How much frustration a ferromagnet on a six-coordinated trigonal net survives, J = (J₁, −1)

Spins 1/2 sit on an infinite six-coordinated trigonal net. Its 3D cell has three sites (A1 to A3), and A1(1,0,0) is A1 shifted by (1,0,0) cells. Each cell's nine bonds form two symmetry classes:
class 1, J₁ > 0: A1–A1(1,0,0), A2–A2(0,1,0), A3–A3(0,0,1) (making chains)
class 2, J₂ = −1: A1–A2, A1–A2(−1,0,1), A1–A3(0,1,0), A1–A3(0,0,1), A2–A3, A2–A3(1,1,0) (making a connected net)
H = Σ J Sᵢ·Sⱼ counts each bond once, with ħ = 1. Bound J₁*, the largest J₁ at which the fully polarized state is a ground state.

Bounds are rounded outwards (lower ones down, upper ones up). Gaps and percentages come from the printed bounds.

Let p₁, p₂ average the singlet projector Π = 1/4 − S·S by class. A cell's energy exceeds the polarized state's by −3J₁p₁ + 6p₂. Three spins obey aΠ₁₂ + bΠ₂₃ ≥ Π₁₃/(1/a + 1/b) for a, b > 0, like conductances in series. The path A1–A3(0,0,1)–A2(0,0,1)–A1(1,0,0) spans a class-1 bond. Sharing each ferromagnetic coupling among that path's symmetry copies gives 2/3 to each of its three class-2 bonds. So J₁* ≥ 1/(3 × 3/2) = 2/9.

To test a magnon, tilt the spins by small angles proportional to u = 1, 0, −1 on A1, A2, A3, changing sign with each step along the first, second or third axis. A bond's Π is then proportional to (Δu)², and by class Σ(Δu)² is 2 × 2² = 8 and 4 × 1² = 4. So J₁* ≤ 4/8 = 1/2 = 0.5.

Each of these optimized states lies below the polarized one for J₁ over its entry, by interval arithmetic.
state | J₁* ≤
six unentangled spins, repeated by (1,1,0) (1,0,−1) (0,1,−1), with p₁ = 0.50 | 0.501
one 12-site cluster, repeated by (1,1,−2) (1,0,1) (0,1,1), with p₁ = 0.57 | 0.465
one 16-site and one 8-site cluster joined by four 4-site, two 3-site and one 2-site gate, repeated by (2,0,0) (1,1,−2) (0,2,0), with p₁ = 0.59 | 0.445
A search for compact bound states of two, three or four magnons found none that beats one magnon.

Spread the coefficients of −3J₁p₁ + 6p₂ over a cluster to make an operator W, perhaps with added terms whose weights cancel over equivalent places. If W ≥ 0, then summing its symmetry copies shows that no state lies below the polarized one, so J₁* ≥ J₁. Here are six of 50 clusters tried with tuned weights, each the best trade-off of bound and simplicity in its size range, except IV, picked as a weaker contrast:
I, a class-1 bond with four of its ten neighbours: A1, A1(1,0,0), A2, A2(0,0,1), A3(0,0,1), A3(1,1,0)
II, a hexagon with two of its 22 neighbours: A1, A2, A2(0,1,0), A1(0,1,0), A2(−1,1,1), A2(−1,0,1), A3(0,1,0), A3(0,1,1)
III, a square with seven of its 16 neighbours: A1, A2, A3, A3(0,0,1), A1(0,−1,0), A2(−1,−1,1), A2(0,0,1), A1(1,0,0), A2(−1,0,1), A3(1,1,0), A2(0,−1,0)
IV, a class-2 hexagon with six of its 18 neighbours: A1, A2, A3, A1(0,0,−1), A2(−1,0,0), A3(0,1,0), A1(−1,0,0), A2(0,1,0), A3(0,0,1), A1(1,0,−1), A2(−1,−1,0), A3(0,1,−1)
V, a square with nine of its 16 neighbours: A1, A2, A3, A3(0,0,1), A1(0,−1,0), A2(−1,−1,1), A2(0,0,1), A1(1,0,0), A2(−1,0,1), A3(1,1,0), A2(0,−1,0), A1(0,0,−1), A1(1,0,−1)
VI, a square with ten of its 16 neighbours: A1, A2, A3, A3(0,0,1), A1(0,−1,0), A2(−1,−1,1), A2(0,0,1), A1(1,0,0), A2(−1,0,1), A3(1,1,0), A2(0,−1,0), A1(0,0,−1), A1(1,0,−1), A2(−1,−1,0)
The table has the best J₁ at which a search by Newton's method certified each, to 0.001, with the number of free weights in brackets.
cluster | sites | equal weights | tuned weights | added pair terms | added four-site terms | gap relative to 0.445 | seconds
I | 6 | 0.222 | 0.222 (2) | 0.267 (3) | none free | 40% | 0.2
II | 8 | 0.240 | 0.278 (4) | 0.281 (6) | 0.282 (9) | 37% | 0.8
III | 11 | 0.221 | 0.298 (14) | 0.306 (36) | not run | 31% | 11
IV | 12 | 0.242 | 0.267 (1) | none free | not run | 40% | 0.8
V | 13 | 0.195 | 0.302 (17) | 0.320 (55) | not run | 28% | 41
VI | 14 | 0.182 | 0.303 (18) | 0.323 (66) | not run | 27% | 53

At J₁ = 0.29, number the sites of III from 1 to 11 and share out these weights evenly:
Π, class 1, total −0.87: −0.2 over 1–8; −0.1 over 2–11; −0.4 over 3–4; −0.17 over 6–9
Π, class 2, total 6: 0.8 over 1–2; 1 over 1–4; 0.3 over 1–9; 0.9 over 2–3; 0.3 over 2–10; 0.6 over 3–5; 0.7 over 4–6; 0.3 over 4–7; 0.3 over 5–6; 0.3 over 5–11; 0.2 over 7–8; 0.3 over 8–10
Interval Cholesky factorization proves W ≥ 0.0032 outside the polarized multiplet, where it vanishes, so J₁* ≥ 0.29. The table's 0.298 comes from a separate certificate at that J₁, with the weights tuned to seven decimals.

The best lower bound is the table's entry for VI with added pair terms, whose certificate isn't printed. So 0.323 ≤ J₁* ≤ 0.445. Cluster VI closes 45% of the distance from 2/9 to 0.445. The softest single magnon found would put the threshold at 0.500, which the state of one 16-site and one 8-site cluster joined by four 4-site, two 3-site and one 2-site gate proves too high by at least 0.055.